A particle in a polyiamond of 46 triangles

·· ·· ·· ▲A ▼B ▲C ▼D ▲E ·· ··
▲F ·· ▲G ▼H ▲I ▼J ▲K ▼L ▲M ▼N
▼O ▲P ▼Q ▲R ▼S ▲T ▼U ▲V ▼W ▲X
▲Y ▼Z ▲a ▼b ▲c ▼d ▲e ▼f ▲g ▼h
▼i ▲j ▼k ▲l ▼m ▲n ▼o ▲p ▼q ▲r
·· ▼s ·· ▼t ·· ·· ·· ·· ·· ··

These equilateral triangles of side 1 are joined along their common edges. Bound the lowest eigenvalue λ₁ of the continuum −∇² with hard walls. Which corners limit the accuracy?

Bounds are rounded outwards (lower ones down, upper ones up), and the tabulated levels μ are rounded down. Gaps come from the printed bounds.

The area is 23√3/2, so Faber–Krahn gives λ₁ ≥ 0.9121. Along the three lattice directions, chord lengths ℓ are at most (6, 5, 5) in S; (5, 5, 5) in T, U and d; (6, 5, 4) in I, J, R, a, b and k. Each chord costs at least π²/ℓ², |∇ψ|² is 2/3 of the three squared derivatives' sum, and no triangle, listed or not, has a smaller Σ1/ℓ² than the first, so λ₁ ≥ (2π²/3)(1/36 + 1/25 + 1/25) ≥ 0.7091.

Crouzeix–Raviart functions are linear on each triangle and match only at edge midpoints. Their lowest level μ obeys μu = 16u − 4s, where s sums u over the other edges of an edge's two triangles. By Collatz–Wielandt, the largest s/u for any positive u on the 58 inner edges bounds μ from below:

edge | u | s | s/u ≤
AB | 12 | 24 + 20 = 44 | 3.667
AH | 24 | 12 + 29 + 49 = 90 | 3.750
BC | 20 | 12 + 20 + 42 = 74 | 3.700
CD | 20 | 20 + 42 + 13 = 75 | 3.750
CJ | 42 | 20 + 20 + 59 + 59 = 158 | 3.762
DE | 13 | 20 + 27 = 47 | 3.616
EL | 27 | 13 + 51 + 36 = 100 | 3.704
FO | 7 | 23 | 3.286
GH | 29 | 24 + 35 + 49 = 108 | 3.725
GQ | 35 | 29 + 41 + 60 = 130 | 3.715
HI | 49 | 24 + 29 + 59 + 72 = 184 | 3.756
IJ | 59 | 42 + 49 + 72 + 59 = 222 | 3.763
IS | 72 | 49 + 59 + 77 + 84 = 269 | 3.737
JK | 59 | 42 + 59 + 51 + 70 = 222 | 3.763
KL | 51 | 27 + 59 + 70 + 36 = 192 | 3.765
KU | 70 | 59 + 51 + 82 + 71 = 263 | 3.758
LM | 36 | 27 + 51 + 20 + 37 = 135 | 3.750
MN | 20 | 36 + 37 = 73 | 3.650
MW | 37 | 36 + 20 + 53 + 28 = 137 | 3.703
OP | 23 | 7 + 41 + 36 = 84 | 3.653
PQ | 41 | 35 + 23 + 36 + 60 = 154 | 3.757
PZ | 36 | 23 + 41 + 25 + 46 = 135 | 3.750
QR | 60 | 35 + 41 + 77 + 73 = 226 | 3.767
RS | 77 | 72 + 60 + 73 + 84 = 289 | 3.754
Rb | 73 | 60 + 77 + 64 + 73 = 274 | 3.754
ST | 84 | 72 + 77 + 82 + 84 = 315 | 3.750
TU | 82 | 70 + 84 + 84 + 71 = 309 | 3.769
Td | 84 | 84 + 82 + 77 + 73 = 316 | 3.762
UV | 71 | 70 + 82 + 53 + 62 = 267 | 3.761
VW | 53 | 37 + 71 + 62 + 28 = 198 | 3.736
Vf | 62 | 71 + 53 + 62 + 47 = 233 | 3.759
WX | 28 | 37 + 53 + 14 = 104 | 3.715
Xh | 14 | 28 + 24 = 52 | 3.715
YZ | 25 | 36 + 11 + 46 = 93 | 3.720
Yi | 11 | 25 + 15 = 40 | 3.637
Za | 46 | 36 + 25 + 64 + 47 = 172 | 3.740
ab | 64 | 73 + 46 + 47 + 73 = 239 | 3.735
ak | 47 | 46 + 64 + 30 + 37 = 177 | 3.766
bc | 73 | 73 + 64 + 77 + 60 = 274 | 3.754
cd | 77 | 84 + 73 + 60 + 73 = 290 | 3.767
cm | 60 | 73 + 77 + 41 + 35 = 226 | 3.767
de | 73 | 84 + 77 + 62 + 51 = 274 | 3.754
ef | 62 | 62 + 73 + 51 + 47 = 233 | 3.759
eo | 51 | 73 + 62 + 30 + 27 = 192 | 3.765
fg | 47 | 62 + 62 + 24 + 27 = 175 | 3.724
gh | 24 | 14 + 47 + 27 = 88 | 3.667
gq | 27 | 47 + 24 + 18 + 12 = 101 | 3.741
ij | 15 | 11 + 30 + 12 = 53 | 3.534
jk | 30 | 47 + 15 + 12 + 37 = 111 | 3.700
js | 12 | 15 + 30 = 45 | 3.750
kl | 37 | 47 + 30 + 41 + 21 = 139 | 3.757
lm | 41 | 60 + 37 + 21 + 35 = 153 | 3.732
lt | 21 | 37 + 41 = 78 | 3.715
mn | 35 | 60 + 41 + 30 = 131 | 3.743
no | 30 | 51 + 35 + 27 = 113 | 3.767
op | 27 | 51 + 30 + 18 = 99 | 3.667
pq | 18 | 27 + 27 + 12 = 66 | 3.667
qr | 12 | 27 + 18 = 45 | 3.750

So μ ≥ 16 − 4×309/82 = 38/41, from TU. Liu's bound 1/λ₁ ≤ 1/μ + (0.1893h)² allows for what such functions miss on triangles of side h. With h = 1 it gives λ₁ ≥ 0.8970. From above, take a continuous piecewise linear ψ with these values on the lattice with h = 1/2, where dots lie on the wall:

                 ·   ·   ·   ·   ·
               ·   3   5   5   3   ·
     ·       ·   5   9  10   9   6   ·   ·   ·
   ·   ·   ·   7  12  14  14  12   7   3   ·
 ·   0   ·   7  13  17  18  17  13   7   ·
   ·   2   7  13  18  20  20  17  12   6   ·
     ·   6  11  16  19  20  18  14   9   4   ·
   ·   4   9  13  16  18  17  15  10   5   ·
 ·   2   5   9  11  13  13  12   9   5   ·
   ·   2   4   6   7   7   7   6   4   2   ·
     ·   1   ·   2   ·   ·   ·   ·   ·   ·   ·
       ·   ·   ·   ·
         ·       ·

With Σψ² = 8690 and Σψψ′ = 24284 over neighbouring pairs, λ₁ ≤ 32(26070 − 24284)/(26070 + 24284) ≤ 1.136. On finer meshes, the same two methods give:

h | edges | μ | lower | upper | gap/upper | time
1/2 | 254 | 1.052 | 1.042 | 1.125 | 7.4% | 10 ms
1/4 | 1060 | 1.071 | 1.068 | 1.097 | 2.6% | 30 ms
1/8 | 4328 | 1.07828 | 1.0776 | 1.0874 | 0.90% | 0.1 s
1/16 | 17488 | 1.0808 | 1.0806 | 1.0843 | 0.34% | 1.4 s (also bounding λ₂ to λ₅)

The finest mesh also proves λ₂ ≥ ρ = 2.42. For a normalized trial state u of energy Λ < ρ and a field σ with div σ = −Λu, let η² = ∫|σ − ∇u|². Lehmann–Goerisch gives 1/λ₁ ≤ 1/Λ + ρη²/(Λ²(ρ − Λ)).

degree | triangles | η² | lower | upper Λ | gap/upper | time
2 | 184 | 0.0063 | 1.075 | 1.0871 | 1.1% | 20 ms
4 | 184 | 0.00142 | 1.0807 | 1.08336 | 0.25% | 40 ms
2 | 324, graded | 0.00091 | 1.0816 | 1.0833 | 0.16% | 30 ms
4 | 464, graded | 7.0×10⁻⁶ | 1.082457 | 1.082470 | 0.0012% | 90 ms

At a corner of angle θ, ψ grows as r to the power 180°/θ. With degree 4 and no grading, the small triangles that touch singular corners hold these shares of η²:

corner shared by | angle | exponent | share
FGOPQ | 300° | 3/5 | 36.6%
jklst | 300° | 3/5 | 29.3%
lmnt | 240° | 3/4 | 9.0%
MNWX | 240° | 3/4 | 7.4%
ELMN | 240° | 3/4 | 7.2%
OPYZ | 240° | 3/4 | 5.6%
ghqr | 240° | 3/4 | 4.5%
the other five together | – | – | 0.2%

The rest of the mesh holds 0.2%.